Frustrating spins 1/2 and 3/2 on a 7-site fragment of the face-centred cubic lattice

Sites 1, 3, 5, 6, 7 have spin s = 3/2; sites 2, 4 have spin s = 1/2. H = Σ J Sᵢ·Sⱼ over 12 bonds:
J = 1 on 1–2, 1–4, 2–3, 2–5, 2–6, 4–5, 4–6, 6–7
J = x on 1–5, 2–4, 3–6, 4–7
As x rises from 0, bound the first point x* at which the ground state's total spin changes.

Bounds are rounded outwards (lower ones down, upper ones up), and the intercepts and slopes of the states' lines are rounded up. Percentages come from the printed bounds.

Write H = A + xB. For x ≤ 0, Lieb–Mattis applies to the sublattices {1,3,5,6} and {2,4,7}, of spins 4×3/2 = 6 and 2×1/2 + 3/2 = 5/2, so S = 7/2. Let E be the lowest energy with S = 7/2, and F that of the other 8 sectors. Certified diagonalization (<0.1 s) gives, at x = 0:
S | multiplets | energy ≥ | slope ⟨B⟩ ≤
1/2 | 74 | −7.971 | 1.523
3/2 | 124 | −8.398 | 2.557
5/2 | 136 | −8.888 | 3.643
7/2 | 116 | −9.404 | 4.795
9/2 | 80 | −8.528 | 4.172
11/2 | 44 | −6.863 | 4.132
13/2 | 19 | −4.182 | 4.332
The 2 sectors left out have energy ≥ 0.795.

Split B into solvable pieces, with S(…) summing spins:
  S₄·S(2,7) ≥ −(1/2)×(2 + 1) = −1.5
  S₁·S₅ ≥ −(3/2)×(3/2 + 1) = −3.75
  S₃·S₆ ≥ −(3/2)×(3/2 + 1) = −3.75
So B ≥ −1.5 − 3.75 − 3.75 = −9. By Weyl, F ≥ −8.888 − 9x while E's state at x = 0 gives E ≤ −9.403 + 4.795x, so x* ≥ 0.515/13.795 ≥ 0.0373.

E and F are concave, so they lie above their chords and below their states' lines ⟨A⟩ + x⟨B⟩. The spin holds while one of E's lines is under F's chords, and has changed once one of F's lines is under E's chords. A coarse scan first finds the spin changed at x = 0.5, so start there.
x = 0.5: E ≥ −7.792 with line −8.237 + 0.894x, and F ≥ −8.342 (S = 3/2) with line −6.38 − 3.922x.
  −9.403 + 4.795x minus F's chord is −0.515 at 0 and 1.3365 at 0.5, so x* ≥ 0.5×0.515/1.8515 ≥ 0.13.
  −6.38 − 3.922x minus E's chord is 3.024 at 0 and −0.549 at 0.5, so x* ≤ 0.5×3.024/3.573 ≤ 0.43.
x = 0.3: E ≥ −8.165 with line −9.06 + 2.986x, and F ≥ −8.092 (S = 5/2) with line −8.068 − 0.077x.
  [0, 0.3] is safe: at worst, at 0.3, −8.164 < −8.092.
  −9.06 + 2.986x minus F's chord is −0.0722 at 0.3 and 0.775 at 0.5, so x* ≥ 0.3 + 0.2×0.0722/0.8472 ≥ 0.317.
  −8.068 − 0.077x minus E's chord is 0.0739 at 0.3 and −0.3145 at 0.5, so x* ≤ 0.3 + 0.2×0.0739/0.3884 ≤ 0.339.
x = 0.35: E ≥ −8.0302 with line −8.8707 + 2.4019x, and F ≥ −8.1097 (S = 5/2) with line −7.8872 − 0.6356x.
  −9.06 + 2.986x minus F's chord is −0.0722 at 0.3 and 0.0948 at 0.35, so x* ≥ 0.3 + 0.05×0.0722/0.167 ≥ 0.3216.
  −7.8872 − 0.6356x minus E's chord is 0.08712 at 0.3 and −0.07946 at 0.35, so x* ≤ 0.3 + 0.05×0.08712/0.16658 ≤ 0.3262.
x = 0.325: E ≥ −8.0939 with line −8.9704 + 2.6973x, and F ≥ −8.0973 (S = 5/2) with line −7.9817 − 0.3555x.
  −8.9704 + 2.6973x minus F's chord is −0.06921 at 0.3 and 0.0035225 at 0.325, so x* ≥ 0.3 + 0.025×0.06921/0.0727325 ≥ 0.3237.
  −7.9817 − 0.3555x minus E's chord is 0.07665 at 0.3 and −0.0033375 at 0.325, so x* ≤ 0.3 + 0.025×0.07665/0.0799875 ≤ 0.3240.

So 0.3237 ≤ x* ≤ 0.3240. The width is 0.093% of the lower end, and Weyl's bound reached 12% of that end. To first order in x, S = 1/2 would cross at (−7.971 + 9.404)/(4.795 − 1.523) ≈ 0.438. Classical spins start to cant near 0.196. Further diagonalization finds a ground state with S = 5/2 at x = 0.325; S = 3/2 at x = 0.5, 1, 1.5, 2, 3, 5 and 10.